Rydberg blockade on a king's graph with vacancies (25 atoms), at detuning Δ = −1

25 atoms sit on a square grid of spacing 1 (dots are empty):
  1  .  2  3  4  5
  6  7  8  9 10 11
 12 13  . 14 15 16
 17 18 19 20  . 21
 22 23 24  .  . 25
A radius of 1.6 blockades 61 pairs. No such pair may be doubly excited. In units of half the Rabi frequency, H = −Σ σˣᵢ − Δk on the allowed configurations, where k counts excited atoms and Δ = −1. Bound the lowest energy E₀.

Bounds, including those on Hψ/ψ, ⟨k⟩ and the cliques' levels, are rounded outwards (lower ones down, upper ones up). Widths come from the printed bounds.

Keeping the blockade only inside the cliques {1}, {2,3,8,9}, {4,5,10,11}, {6,7,12,13}, {14,19,20}, {15,16,21}, {17,18,22,23}, {24}, {25} enlarges the space, which can only lower the energy. Each clique is then a superatom whose drive grows as √size, with lowest level −(−1 + √(1 + 4×4))/2 > −1.562, −(−1 + √(1 + 4×3))/2 > −1.303 and −(−1 + √(1 + 4×1))/2 > −0.619, so E₀ ≥ −4×1.562 − 2×1.303 − 3×0.619 = −10.711.

Off-diagonal elements are ≤ 0, so E₀ ≥ min Hψ/ψ for any ψ > 0 (Barta). The N(k) configurations with k excitations leave at most F(k) atoms free to be excited. Take ψ = 0.44ᵏ. Then Hψ/ψ (last column) is lowest for an excited set that leaves the most free:
k | N | such a set | its free atoms | F | −k/0.44 + k − 0.44F ≥
0 | 1 | {} | {1…25} | 25 | −11
1 | 25 | {25} | {1…20,22,23,24} | 23 | −11.4
2 | 239 | {1,25} | {2,3,4,5,8…20,22,23,24} | 20 | −11.35
3 | 1124 | {5,16,25} | {1,2,3,6,7,8,9,12,13,14,17,18,19,20,22,23,24} | 17 | −11.3
4 | 2814 | {1,5,16,25} | {2,3,8,9,12,13,14,17,18,19,20,22,23,24} | 14 | −11.26
5 | 3790 | {1,12,22,24,25} | {2,3,4,5,8,9,10,11,14,15,16} | 11 | −11.21
6 | 2629 | {1,5,12,16,22,25} | {2,3,8,9,14,19,20,24} | 8 | −11.16
7 | 851 | {1,5,12,16,22,24,25} | {2,3,8,9,14} | 5 | −11.11
8 | 121 | {1,2,4,14,16,22,24,25} | {12,13} | 2 | −11.07
9 | 6 | {1,2,4,12,14,16,22,24,25} | {} | 0 | −11.46
So this ψ gives E₀ ≥ −11.46. From above, ψ = 0.4ᵏ weights the rows by N×0.16ᵏ, mostly k = 0 (5.6%), k = 1 (22.2%), k = 2 (34.0%), k = 3 (25.6%), k = 4 (10.2%) and k = 5 (2.2%). The unrounded weights give ⟨k⟩ ≥ 2.203, so E₀ ≤ −(−1 + 2/0.4)⟨k⟩ ≤ −8.81.

Now let ψ be any function of k. Barta gives E₀ ≥ −11.29 if every ratio r(k) = ψ(k+1)/ψ(k) has F(k)r(k) ≤ 11.29 + k − k/r(k−1). Rounding each down:
  r(0) = 11.29/25 → 0.4516
  r(1) = (11.29 + 1 − 1/0.4516)/23 → 0.438
  r(2) = (11.29 + 2 − 2/0.438)/20 → 0.4361
  r(3) = (11.29 + 3 − 3/0.4361)/17 → 0.4359
  r(4) = (11.29 + 4 − 4/0.4359)/14 → 0.4366
  r(5) = (11.29 + 5 − 5/0.4366)/11 → 0.4398
  r(6) = (11.29 + 6 − 6/0.4398)/8 → 0.4559
  r(7) = (11.29 + 7 − 7/0.4559)/5 → 0.5871
  r(8) = (11.29 + 8 − 8/0.5871)/2 → 2.8318
and finally 11.29 + 9 − 9/2.8318 ≈ 17 ≥ 0. This is a tridiagonal eigenproblem with squared off-diagonals (k+1)F(k) = 25, 46, 60, 68, 70, 66, 56, 40, 18. Rayleigh's upper bound replaces F(k) by its mean (k+1)N(k+1)/N(k), giving 25, 2²×239/25 ≈ 38.2, 3²×1124/239 ≈ 42.3, 4²×2814/1124 ≈ 40.1, 5²×3790/2814 ≈ 33.7, 6²×2629/3790 ≈ 25.0, 7²×851/2629 ≈ 15.9, 8²×121/851 ≈ 9.10, 9²×6/121 ≈ 4.02.

Barta's and Rayleigh's bounds, each optimized separately, with parameters counted after symmetry and widths relative to the 9.0063 that driving provably gains:
  ψ(k), from the two tridiagonal eigenvalues (9 parameters): [−11.2820, −8.8416], 27%
  a factor per excited atom (25 parameters): [−10.2959, −8.9900], 14%
  × a function of k (33 parameters, 0.5 s): [−9.7808, −8.9930], 8.7%
  × a factor per free atom (54 parameters, 5 s): [−9.1008, −9.0058], 1.1%
  eigenvector (all 11,600 configurations): [−9.0064, −9.0063]

Elsewhere ψ(k) gives [−5.53, −4.90] at Δ = −4, [−15.02, −11.31] at Δ = 0, [−26.05, −20.48] at Δ = 2 and [−180.91, −180.20] at Δ = 20. For large Δ the ends approach −9Δ − 18/Δ and −9Δ − 4.02/Δ.